The equation of state of the spinless t–V model on a chain with four-rings and three sites per cell

Spinless fermions move on an infinite one-dimensional lattice with sites A, B and C in each cell. Each cell's bonds, with the far end's cell offset in brackets, are of three types:
  α: A–B
  β: A–C, B–C(1)
  γ: A–A(1), B–B(1)
Coordination numbers are 4 for A and B, and 2 for C.

  H = Σ_bonds [−t T_ij + V n_i n_j],

with T_ij = c†_i c_j + h.c. and n_i = c†_i c_i. Here t = 1 and V = 6. Let e(n) be the ground-state energy per site at n fermions per site. What do bounds on it prove about the chemical potential, the charge gap at n = 1/3 and phase separation?

Bounds are rounded outwards (lower ones down, upper ones up), the lines' intercepts down and trial values Φ up. Percentages come from the printed numbers.

Lower bounds come from Anderson's argument. In a symmetry-averaged state equivalent terms have equal means, so one cell of H − μ Σ n_i has the same mean as any cluster operator h with the same total coefficient for each type of term. That mean is at least the lowest level of h over all particle numbers. The equivalent sites are A ~ B. The coefficients are optimized on the sites A0 B0 A1 B1 C1 A2, and then on A0 B0 A1 B1 C1 A2 B2 C2 A3 B3 C3 A4 C4, in 3 s a point. Sites are named by position, so B1 is site B of cell 1. Upper bounds are from matrix-product states of bond dimension up to 56. The gap between the two is given relative to the energy that the upper bound gains over uncorrelated sites, filled at random.

At n = 1/3, with sites numbered from 1 as listed, the coefficients on six sites, at μ = 1.37, round to
  h = −0.43 T_12 − 0.57 T_34 − 0.81 T_25 − 1.19 T_35 − 0.84 T_13 − 0.61 T_24 − 0.55 T_36 + 2.93 n_1 n_2 + 3.07 n_3 n_4 + 6.13 n_2 n_5 + 5.87 n_3 n_5 + 2.86 n_1 n_3 + 3.11 n_2 n_4 + 6.03 n_3 n_6 − 0.5 n_1 − 1.02 n_2 − 0.59 n_3 − 0.51 n_4 − 0.12 n_6 − 1.37 n_5.
With 0, 1, 2, … fermions the lowest levels are about 0.00, −2.860, −2.861, −2.857, −2.863, 8.33, 25.89. The proved minimum gives e ≥ [−2.8629 + 1.37]/3 ≥ −0.4977. A separate certificate, not shown, has less rounded coefficients, and its own minimum over all particle numbers gives −0.4971.

The table's other lower bounds, including all those on 13 sites, come from separate certificates that are not shown. Unless stated otherwise, what follows uses the better lower bound in each row. Each certificate holds at every density, as a line of slope μ below e(n).
n | lower bound, 6 sites | lower bound, 13 sites | upper bound | uncorrelated sites | gap | the better bound's line
1/9 | −0.3958 | −0.3600 | −0.3458 | 0.1235 | 3.0% | −0.1092 − 2.258n
1/6 | −0.5557 | −0.4454 | −0.4240 | 0.2778 | 3.0% | −0.3549 − 0.543n
1/3 | −0.4971 | −0.4193 | −0.4134 | 1.1111 | 0.39% | −0.859 + 1.319n
4/9 | −0.3196 | −0.2357 | −0.1917 | 1.9753 | 2.0% | −0.9966 + 1.712n
1/2 | −0.1718 | −0.1252 | −0.1241 | 2.5000 | 0.042% | −5.5657 + 10.881n
2/3 | 1.8590 | 1.8987 | 1.9006 | 4.4444 | 0.075% | −8.3007 + 15.299n
7/9 | 4.2783 | 4.3567 | 4.3841 | 6.0494 | 1.6% | −13.6046 + 23.093n
5/6 | 5.5717 | 5.6481 | 5.6773 | 6.9444 | 2.3% | −13.9844 + 23.559n
8/9 | 6.9853 | 7.0248 | 7.0410 | 7.9012 | 1.9% | −15.8046 + 25.683n
Exactly, e(0) = 0 and e(1) = 10.

Since e is convex, its slopes on either side of n lie between those of any chords to a lower and a higher density. The best chords give:
  n = 1/9: μ ≥ (−0.3600 − 0)/(1/9) ≥ −3.24 and μ ≤ (−0.4240 + 0.3600)/(1/18) ≤ −1.15
  n = 1/6: μ ≥ (−0.4454 + 0.3458)/(1/18) ≥ −1.80 and μ ≤ (−0.4134 + 0.4454)/(1/6) ≤ 0.20
  n = 1/3: μ ≥ (−0.4193 + 0.4240)/(1/6) ≥ 0.02 and μ ≤ (−0.1241 + 0.4193)/(1/6) ≤ 1.78
  n = 4/9: μ ≥ (−0.2357 + 0.4134)/(1/9) ≥ 1.59 and μ ≤ (−0.1241 + 0.2357)/(1/18) ≤ 2.01
  n = 1/2: μ ≥ (−0.1252 + 0.4134)/(1/6) ≥ 1.72 and μ ≤ (1.9006 + 0.1252)/(1/6) ≤ 12.16
  n = 2/3: μ ≥ (1.8987 + 0.1241)/(1/6) ≥ 12.13 and μ ≤ (4.3841 − 1.8987)/(1/9) ≤ 22.37
  n = 7/9: μ ≥ (4.3567 − 1.9006)/(1/9) ≥ 22.10 and μ ≤ (5.6773 − 4.3567)/(1/18) ≤ 23.78
  n = 5/6: μ ≥ (5.6481 − 4.3841)/(1/18) ≥ 22.75 and μ ≤ (7.0410 − 5.6481)/(1/18) ≤ 25.08
  n = 8/9: μ ≥ (7.0248 − 5.6773)/(1/18) ≥ 24.25 and μ ≤ (10 − 7.0248)/(1/9) ≤ 26.78
The charge gap at n = 1/3, the jump of the slope, is at most 1.78 − 0.02 = 1.76. Chords cannot show that it is positive.

If two densities coexist, e is linear between them. That rules out these pairs, and any that enclose them:
  0 and 1/6: mixed with weights 1/3 and 2/3, they have energy at least −0.2970, but e(1/9) ≤ −0.3458;
  1/9 and 1/3: mixed with weights 3/4 and 1/4, they have energy at least −0.3749, but e(1/6) ≤ −0.4240;
  1/6 and 4/9: mixed with weights 2/5 and 3/5, they have energy at least −0.3196, but e(1/3) ≤ −0.4134;
  4/9 and 2/3: mixed with weights 3/4 and 1/4, they have energy at least 0.2979, but e(1/2) ≤ −0.1241;
  1/2 and 7/9: mixed with weights 2/5 and 3/5, they have energy at least 2.5639, but e(2/3) ≤ 1.9006;
  2/3 and 5/6: mixed with weights 1/3 and 2/3, they have energy at least 4.3983, but e(7/9) ≤ 4.3841;
  7/9 and 8/9: mixed with weights 1/2 and 1/2, they have energy at least 5.6907, but e(5/6) ≤ 5.6773;
  5/6 and 1: mixed with weights 2/3 and 1/3, they have energy at least 7.0987, but e(8/9) ≤ 7.0410.

At a given μ the density minimizes e − μn. A line a + sn and a trial value Φ of e − μn then require a + (s − μ)n ≤ Φ.
  At μ = 3.5 the state with n = 1/2 reaches −1.8741, so n ≥ (−1.8741 + 0.9966)/(1.712 − 3.5) ≥ 0.49 and n ≤ (−1.8741 + 5.5657)/(10.881 − 3.5) ≤ 0.51.
  At μ = 9 the state with n = 1/2 reaches −4.6241, so n ≥ (−4.6241 + 0.9966)/(1.712 − 9) ≥ 0.49 and n ≤ (−4.6241 + 5.5657)/(10.881 − 9) ≤ 0.51.
  At μ = 14.5 the state with n = 2/3 reaches −7.7660, so n ≥ (−7.7660 + 5.5657)/(10.881 − 14.5) ≥ 0.60 and n ≤ (−7.7660 + 8.3007)/(15.299 − 14.5) ≤ 0.67.
  At μ = 20 the state with n = 2/3 reaches −11.4327, so n ≥ (−11.4327 + 8.3007)/(15.299 − 20) ≥ 0.66 and n ≤ (−11.4327 + 13.6046)/(23.093 − 20) ≤ 0.71.